Grand potential of free fermions on a three-dimensional net with coordination 2, 3, 4 and 5 at T = 1/2

The infinite net has sites A, B, C and D in each cell (r₁,r₂,r₃). The bonds are A–B, A–D(0,−1,0), B–B(0,0,1), B–C(1,0,0), B–D, C–C(0,0,1), C–D and their translates, where a bare letter means cell 0. Spinless fermions hop with the one-particle matrix h, whose elements are −1 on every bond, with site energies −1 on A, B, C and 1 on D measured from the chemical potential. With Boltzmann's constant 1, bound W = −1/4 − T ln 2 − Ω, where Ω is the grand potential per site.

Bounds are rounded outwards (lower ones down, upper ones up), and the gaps between them come from the printed numbers.

Over h's eigenvalues ε, Ω = ⟨ε⟩/2 − T⟨ln 2cosh(ε/2T)⟩. So W is the mean of g(x) = (1/2) ln cosh(√x) over the spectrum of x = h². As a sum of T ln(1 + x/ν²) over Matsubara frequencies ν, g has derivatives of alternating sign. The absolute entries of h map the site weights (2, 5, 4, 3) to (10, 24, 20, 14), at most 5 times as much, so x ≤ 25.

Summing the squares in a row of hᵏ gives the diagonal of h²ᵏ.
At A, h²: 3×1² = 3; h⁴: 3² + 2² + 6×1² = 19; h⁶: 9² + 2×5² + 3×3² + 2×2² + 19×1² = 185; h⁸: 24² + 19² + 3×17² + 2×10² + 9² + 2×8² + 4×4² + 4×3² + 21×2² + 22×1² = 2419.
At B, h²: 6×1² = 6; h⁴: 6² + 6×2² + 10×1² = 70; h⁶: 14² + 3×13² + 9² + 8² + 2×6² + 6×3² + 4×2² + 22×1² = 1012; h⁸: 70² + 3×40² + 2×37² + 24² + 2×22² + 2×17² + 2×15² + 2×14² + 2×12² + 2×10² + 8² + 10×4² + 8×3² + 20×2² + 20×1² = 16286.
At C, h²: 5×1² = 5; h⁴: 5² + 5×2² + 8×1² = 53; h⁶: 13² + 3×11² + 7² + 2×6² + 5×3² + 6×2² + 17×1² = 739; h⁸: 53² + 40² + 2×37² + 2×32² + 2×19² + 17² + 2×14² + 2×13² + 2×12² + 9² + 2×8² + 6² + 8×4² + 10×3² + 18×2² + 14×1² = 11773.
At D, h²: 4×1² = 4; h⁴: 4² + 8×1² = 24; h⁶: 8² + 7² + 5² + 4² + 6×2² + 22×1² = 200; h⁸: 24² + 2×15² + 2×14² + 2×13² + 2×10² + 8² + 6² + 4×4² + 6×3² + 21×2² + 22×1² = 2280.

For k = 0, 1, …, the moments mₖ = ⟨xᵏ⟩ begin 1, 9/2, 83/2, 534, 16379/2, 137097, 2403274, 86576177/2. The means of (25 − x)xᵏ begin 41/2, 71, 1007/2, 10321/2, 135281/2, 1024151.

A Gauss, Radau or Lobatto rule replaces the spectrum by a few weighted nodes with the same moments up to order K, fixing none, one or both ends of x's range as nodes. The others are the roots of a polynomial that is orthogonal under the weight which vanishes at those ends. The rule integrates a Hermite interpolant of g, whose remainder has one sign, so rules with a node at 0 give lower bounds and the others upper bounds.
K = 1: Lobatto gives (41/50) g(0) + (9/50) g(25), so W ≥ 0.387.
   Gauss gives g(9/2), so W ≤ 0.722.
K = 2: Radau gives (85/166) g(0) + (81/166) g(83/9), so W ≥ 0.572.
   Radau gives 0.9519 g(142/41) + (85/1766) g(25) ≈ 0.567 + 0.104, so W ≤ 0.671.
K = 3: Lobatto gives 0.4195 g(0) + 0.5591 g(1007/142) + 0.02142 g(25) ≈ 0 + 0.552 + 0.046, so W ≥ 0.598.
   Gauss, from the roots of 85x² − 1389x + 2723, gives 0.8115 g(2.278) + 0.18854 g(14.063) ≈ 0.3505 + 0.2882, so W ≤ 0.639.
K = 4: Radau, from the roots of 2723x² − 58767x + 218833, gives 0.3079 g(0) + 0.5931 g(4.784) + 0.09897 g(16.80) ≈ 0 + 0.4468 + 0.1685, so W ≥ 0.615.
   Radau, from the roots of 7041x² − 93389x + 150511, gives 0.7387 g(1.877) + 0.2512 g(11.39) + 0.01013 g(25) ≈ 0.273 + 0.337 + 0.022, so W ≤ 0.632.
K = 5: Lobatto, from the roots of 150511x² − 2938885x + 9901642, gives 0.2832 g(0) + 0.591757 g(4.32889) + 0.1211465 g(15.19716) + 0.003891 g(25) ≈ 0 + 0.41509 + 0.19417 + 0.00838, so W ≥ 0.6176.
   Gauss, from the roots of 44924x³ − 1154741x² + 6636757x − 5933071, gives 0.54223975 g(1.0929874) + 0.3848721 g(6.774271) + 0.07288816 g(17.83706) ≈ 0.1271084 + 0.3685280 + 0.1286644, so W ≤ 0.6244.

Gaps are relative to the last row's midpoint, W ≈ 0.621, and some odd K are skipped.
K | W ≥ | W ≤ | gap/W
6 | 0.6200 | 0.6231 | 0.50%
7 | 0.6205 | 0.6220 | 0.24%
8 | 0.62106 | 0.62169 | 0.10%
10 | 0.62129 | 0.62143 | 0.023%
12 | 0.621343 | 0.621374 | 0.0050%
14 | 0.6213537 | 0.6213608 | 0.0011%
These rules and 14 exact moments took 0.5 s. The high-temperature series begins 9/8 − 83/48 + 89/15 − 278443/10080 ≈ −22.29, with growing terms. At K = 8, knowing only x ≤ 50 gives W ≤ 0.62182, and having no ceiling W ≤ 0.62193, which multiply the gap by 1.2 and 1.4.

Now reverse the hopping's sign on the B–C(1,0,0) and C–C(0,0,1) bonds.
At A, h²: 3×1² = 3; h⁴: 3² + 2² + 6×1² = 19; h⁶: 9² + 2×5² + 3×3² + 19×1² = 177.
At B, h²: 6×1² = 6; h⁴: 6² + 4×2² + 10×1² = 62; h⁶: 14² + 2×11² + 2×9² + 8² + 4×3² + 24×1² = 724.
At C, h²: 5×1² = 5; h⁴: 5² + 3×2² + 8×1² = 45; h⁶: 11² + 3×9² + 7² + 3×3² + 19×1² = 459.
At D, h²: 4×1² = 4; h⁴: 4² + 8×1² = 24; h⁶: 8² + 7² + 5² + 4² + 22×1² = 176.
The moments become 1, 9/2, 75/2, 384, 8779/2, 53597, …, first differing at m₂. With the same K for both models, it takes K = 6 to prove that this lowers Ω, by W ≥ 0.6247 against the old bound, W ≤ 0.6231.